Free energy of the Ising model with couplings of both signs on the bisected hexagonal lattice with two types of bond

The infinite bisected hexagonal lattice has sites A to F in each cell (x,y). With a bare letter meaning cell 0, the bonds of type 1 are the translates of A–B, A–C, A–E, A–E(0,−1), A–E(1,−1), A–F(0,−1), B–D(−1,0), C–D, D–E, D–E(1,0), D–E(1,−1) and D–F; those of type 2 are the translates of B–E, B–E(0,−1), C–E, C–E(1,−1), E–F and E–F(−1,0). Each site has a spin + or −, and δᵢⱼ is 1 for equal spins and 0 otherwise. The Boltzmann weight has a factor (6/5)^δᵢⱼ for each bond of type 1 and (1/2)^δᵢⱼ for each bond of type 2. Up to a shift of the energy's zero, that is H = −ΣJσᵢσⱼ with βJ₁ = 0.091 and βJ₂ = −0.347. Z sums these weights on a box of N sites with free boundaries. Bound p = lim (ln Z)/N, which is −βf per site.

Bounds are rounded outwards (lower ones down, upper ones up). Gaps and percentages come from the printed numbers.

Give the states +, − independent probabilities (5/11, 6/11) on A and D; (3/4, 1/4) on B, C and F; (1/9, 8/9) on E. By Gibbs–Bogoliubov, p is at least any state's entropy plus its mean log weight, here 0.5690 + 1.0126 ln(6/5) + (11/36) ln(1/2), so p ≥ 0.5418.

Order the sites by y, then x, then letter, and write the weight as a product of one factor W per site, which depends on that site and on a few earlier ones, its shield. Summing over the last site turns its W into a number R(shield), and so on backwards, so each site multiplies Z by between min R and max R. Moving a positive factor from some sites in one W to their translates in another leaves p unchanged, and can make R more even. Each site is numbered 0, and its shield 1, 2, … is the first k of its list, but always includes those before the semicolon, with which it interacts.
A: E(1,−1), F(0,−1), E(0,−1); F(−1,0), D(−1,0), E(−1,0), E(2,−1), E(3,−1), F(1,−1)
B: A, D(−1,0), E(0,−1); F(−1,0), E(1,−1), E(−1,0), E(2,−1), E(3,−1), F(1,−1)
C: A, E(1,−1); F(−1,0), B, D(−1,0), E(−1,0), E(2,−1), F(1,−1), E(3,−1)
D: C, E(1,−1); F(−1,0), B, E(2,−1), A, D(−1,0), E(−1,0), F(1,−1)
E: D, C, B, A, F(−1,0), D(−1,0); E(−1,0), E(2,−1), E(1,−1)
F: E, D; E(2,−1), E(1,−1), E(3,−1), F(1,−1), E(−1,0), E(4,−1), F(2,−1)
Shield states are listed up to reversing all spins.

With nothing moved, only the sites that interact with site 0 matter.
A: W = (6/5)^(δ₀₁ + δ₀₂ + δ₀₃), so R(+++) = 216/125 + 1 = 341/125, R(++−) = R(+−+) = R(+−−) = 36/25 + 6/5 = 66/25.
B: W = (6/5)^(δ₀₁ + δ₀₂) · (1/2)^δ₀₃, so R(+++) = 18/25 + 1 = 43/25, R(++−) = 36/25 + 1/2 = 97/50, R(+−+) = R(+−−) = 3/5 + 6/5 = 9/5.
C: W = (6/5)^δ₀₁ · (1/2)^δ₀₂, so R(++) = 3/5 + 1 = 8/5, R(+−) = 6/5 + 1/2 = 17/10.
D: W = (6/5)^(δ₀₁ + δ₀₂), so R(++) = 36/25 + 1 = 61/25, R(+−) = 2×6/5 = 12/5.
E: W = (6/5)^(δ₀₁ + δ₀₄ + δ₀₆) · (1/2)^(δ₀₂ + δ₀₃ + δ₀₅). The 32 sums run from R(++++−+) = 0.4320 + 0.5000 = 0.9320 to R(+−−+−+) = 1.728 + 0.125 = 1.853.
F: W = (6/5)^δ₀₂ · (1/2)^δ₀₁, so R(++) = 3/5 + 1 = 8/5, R(+−) = 1/2 + 6/5 = 17/10.
Hence, rounding outwards, 66/25 × 43/25 × 8/5 × 12/5 × 0.9320 × 8/5 ≤ e^(6p) ≤ 341/125 × 97/50 × 17/10 × 61/25 × 1.853 × 17/10, and 0.543 ≤ p ≤ 0.707.

At k = 2, move factors from 2,3 of B to 0,2 of D; 1,2 of C to 0,1 of A; 3,4 of E to 0,1 of B; 3,6 of E to 0,2 of B; 2,4 of E to 0,1 of C; 1,2 of E to 0,1 of D; 5,6 of E to 0,2 of F and 1,2 of F to 0,1 of E.
A: W = (6/5)^(δ₀₁ + δ₀₂ + δ₀₃) · (19/20)^δ₀₁, so R(+++) = 1026/625 + 1 = 1651/625, R(++−) = R(+−+) = 171/125 + 6/5 = 321/125, R(+−−) = 57/50 + 36/25 = 129/50.
B: W = (6/5)^(δ₀₁ + δ₀₂) · (1/2)^δ₀₃ · (20/19)^δ₂₃ · (9/10)^δ₀₁ · (15/16)^δ₀₂, so R(+++) = 243/380 + 20/19 = 643/380, R(++−) = 243/200 + 1/2 = 343/200, R(+−+) = 27/50 + 9/8 = 333/200, R(+−−) = 108/95 + 45/76 = 657/380.
C: W = (6/5)^δ₀₁ · (1/2)^δ₀₂ · (20/19)^δ₁₂ · (20/21)^δ₀₁, so R(++) = 80/133 + 20/19 = 220/133, R(+−) = 8/7 + 1/2 = 23/14.
D: W = (6/5)^(δ₀₁ + δ₀₂) · (19/20)^δ₀₂ · (8/9)^δ₀₁, so R(++) = 152/125 + 1 = 277/125, R(+−) = 16/15 + 57/50 = 331/150.
E: W = (6/5)^(δ₀₁ + δ₀₄ + δ₀₆) · (1/2)^(δ₀₂ + δ₀₃ + δ₀₅) · (10/9)^δ₃₄ · (16/15)^δ₃₆ · (21/20)^δ₂₄ · (9/8)^δ₁₂ · (13/12)^δ₅₆ · (24/25)^δ₀₁. The 32 sums run from R(+−+++−) = 0.384 + 0.667 = 1.051 to R(++++++) = 0.314 + 1.517 = 1.831.
F: W = (6/5)^δ₀₂ · (1/2)^δ₀₁ · (12/13)^δ₀₂ · (25/24)^δ₁₂, so R(++) = 15/26 + 25/24 = 505/312, R(+−) = 1/2 + 72/65 = 209/130.
Hence, rounding outwards, 321/125 × 333/200 × 23/14 × 331/150 × 1.050 × 209/130 ≤ e^(6p) ≤ 1651/625 × 657/380 × 220/133 × 277/125 × 1.832 × 505/312, and 0.544 ≤ p ≤ 0.651.

Next, arbitrary moved factors are optimized for each side separately, the lower one by a local search. The upper bound is then the Markov entropy decomposition, which replaces the entropy per site by that of a site given its shield. Gaps are relative to Δ = p − 0.5289, the gain over uniformly random states, which is 0.0636 at the midpoint of the best bounds.
k | shield states | p ≥ | p ≤ | gap/Δ | time
2 | 46 | 0.565 | 0.641 | 119% | 0.3 s
3 | 52 | 0.566 | 0.617 | 80% | 0.2 s
4 | 72 | 0.580 | 0.605 | 39% | 0.2 s
5 | 112 | 0.588 | 0.600 | 19% | 0.2 s
6 | 192 | 0.588 | 0.600 | 19% | 0.3 s
7 | 384 | 0.5897 | 0.5953 | 8.8% | 1 s
8 | 768 | 0.5899 | 0.5951 | 8.2% | 5 s
9 | 1,536 | 0.59209 | 0.59297 | 1.4% | 30 s

The Bethe approximation, 0.5961, lies 4.9% of Δ above the best upper bound. At k = 7, the upper bound is 0.707 with nothing moved, no better with one-site factors, 0.5969 with pairs, no better with triples and 0.5953 with four-site factors, as with all factors.

The local distribution that attains the k = 9 upper bound has, uncertified, ⟨δᵢⱼ⟩ = 0.524 on type 1 and ⟨δᵢⱼ⟩ = 0.330 on type 2, against 0.506 and 0.306 in the product state. With the weight (1/2)^(δᵢⱼ) changed to w^(δᵢⱼ), the bounds on p are these.
w | product state ≥ | k = 7 ≥ | k = 7 ≤
1/5 | 0.432 | 0.4337 | 0.4380
1/3 | 0.467 | 0.476 | 0.494
2/5 | 0.491 | 0.517 | 0.533
1/2 | 0.541 | 0.5897 | 0.5953
3/5 | 0.620 | 0.6564 | 0.6585
2/3 | 0.672 | 0.6982 | 0.6994
4/5 | 0.763 | 0.77651 | 0.77713